Two-mode Dicke model of 20 + 4 qubits with a direct dipole coupling

Qubits with Pauli matrices X, Y, Z form groups of N = 20 and 4, and Σₛ sums over group s. They couple to two untruncated modes through q = a + a†, q′ = b + b† and yₛ = ΣₛXᵢ/√Nₛ. In units of a's quantum,
H = a†a + b†b + 0.5Σ₁Zᵢ + 2Σ₂Zᵢ + 0.4qy₁ + 0.3qy₂ − 0.3q′y₁ + 0.3q′y₂ + 0.5y₁².
Enclose the ground energy E over all spin sectors, and ⟨q²⟩.

Bounds and percentage ranges are rounded outwards (lower ends down, upper ends up), and product states' energies are rounded up. Gaps and percentage errors come from the printed numbers.

With |A|² = A†A, a†a = |a − a†|²/4 + q²/4 − 1/2, so the commuting coordinates x = (q, q′, y₁, y₂) have the potential xᵀKx/4, with K = [1, 0, 0.8, 0.6; 0, 1, −0.6, 0.6; 0.8, −0.6, 2, 0; 0.6, 0.6, 0, 0]. The qubits' splittings are Δ = 1, 4. If each group were an oscillator (Holstein–Primakoff), the squared frequencies would be the eigenvalues of diag(1, 1, 1, 4)(K + diag(0, 0, 1, 4)), so z⁴ − 21z³ + 83.12z² − 86.48z + 26.1824 = 0 and z ≈ 0.580, 0.817, 3.41, 16.2. The unrounded roots estimate E as (Σ√z − 7)/2 − 18 ≈ −17.73171. A product state with ⟨X⟩ = 0, 0, and each mode in its best Gaussian state, gives E ≤ −17.50000. Ritz's method on 18480 permutation-symmetric states about it gives E ≤ −17.73029, a gain of C ≈ 0.230.

From below, subtract |A|²/4 for one operator A on each mode and each qubit, as if the ground state were a Gaussian in x.
For a: A = (a − a†) + 0.919q + 0.006q′ + 0.313y₁ + 0.123y₂. Its commutator leaves (0.919 − 1)/2 = −0.0405.
For b: A = (b − b†) + 0.006q + 0.942q′ − 0.232y₁ + 0.122y₂. Its commutator leaves (0.942 − 1)/2 = −0.029.
For a qubit of group 1: A = −icY + 0.97(X − y₁/√20) + (0.308q − 0.229q′ + 1.669y₁ − 0.002y₂)/√20. Its own X has the weight 0.97 + (1.669 − 0.97)/20 = 1.00495, so c = 1/1.00495 ≈ 0.995074 makes the commutator supply 0.5Z. In the sum over the group, Σ(X − y/√N)² = N − y² and its cross terms cancel, so the group costs 20(c² + 0.97²)/4 ≤ 9.65537.
For a qubit of group 2: A = −icY + 2.007(X − y₂/√4) + (0.244q + 0.242q′ − 0.004y₁ + 1.998y₂)/√4. Its own X has the weight 2.007 + (1.998 − 2.007)/4 = 2.00475, so c = 4/2.00475 ≈ 1.99526, and the cost is 4(c² + 2.007²)/4 ≤ 8.00912.
Let W's rows be the linear forms in x that end each A. What is left of K is
K + diag(0, 0, 0.97², 2.007²) − WᵀW = [0.001003, 0.000318, 0.000669, −0.000665; 0.000318, 0.001595, −0.000165, 0.000364; 0.000669, −0.000165, 0.00353, 0.001135; −0.000665, 0.000364, 0.001135, 0.006028].
That is positive semidefinite, with the nonzero pivots 0.0010, 0.0015, 0.0030, 0.0044, so E ≥ −0.0405 − 0.029 − 9.65537 − 8.00912 = −17.73399.

With more digits, and with parts of W left out:
restriction | lower bound | gap/C | time
no x in the modes' A (adiabatic) | −18.633 | 3.9 | 20 ms
W diagonal | −18.601 | 3.8 | 20 ms
no q or q′ in the qubits' A | −17.979 | 1.1 | 20 ms
no y in the modes' A | −17.774 | 0.19 | 20 ms
no restriction | −17.73118 | 0.0039 | 20 ms
The oscillator estimate is too low by 0.23% to 0.62% of C.

Re-optimized squares give H + 0.05q² ≥ −17.67576 and H − 0.01q² ≥ −17.74318. Subtracting E ≤ −17.73029 and dividing shows 1.0906 ≤ ⟨q²⟩ ≤ 1.289 in the ground state, where a's vacuum has 1.

With one thing changed, and C taken afresh in each row:
change | product state's ⟨X⟩ | its energy | oscillator estimate | E | gap/C
mode–qubit couplings × 0.25 | 0, 0 | −17.50000 | −17.63956 | [−17.63825, −17.63763] | 0.0045
× 0.5 | 0, 0 | −17.50000 | −17.65667 | [−17.65550, −17.65486] | 0.0041
× 0.75 | 0, 0 | −17.50000 | −17.68653 | [−17.68561, −17.68490] | 0.0038
× 1.5 | 0, 0 | −17.5000 | −17.8988 | [−17.9004, −17.8975] | 0.0073
× 2 | 0.893, 0.526 | −20.982 | unstable | [−21.373, −21.163] | 1.2
each N × 4 | 0, 0 | −71.50000 | −71.73171 | [−71.73159, −71.73136] | 9.9e-4
each N × 20 | 0, 0 | −359.500000 | −359.731713 | [−359.731699, −359.731642] | 2.5e-4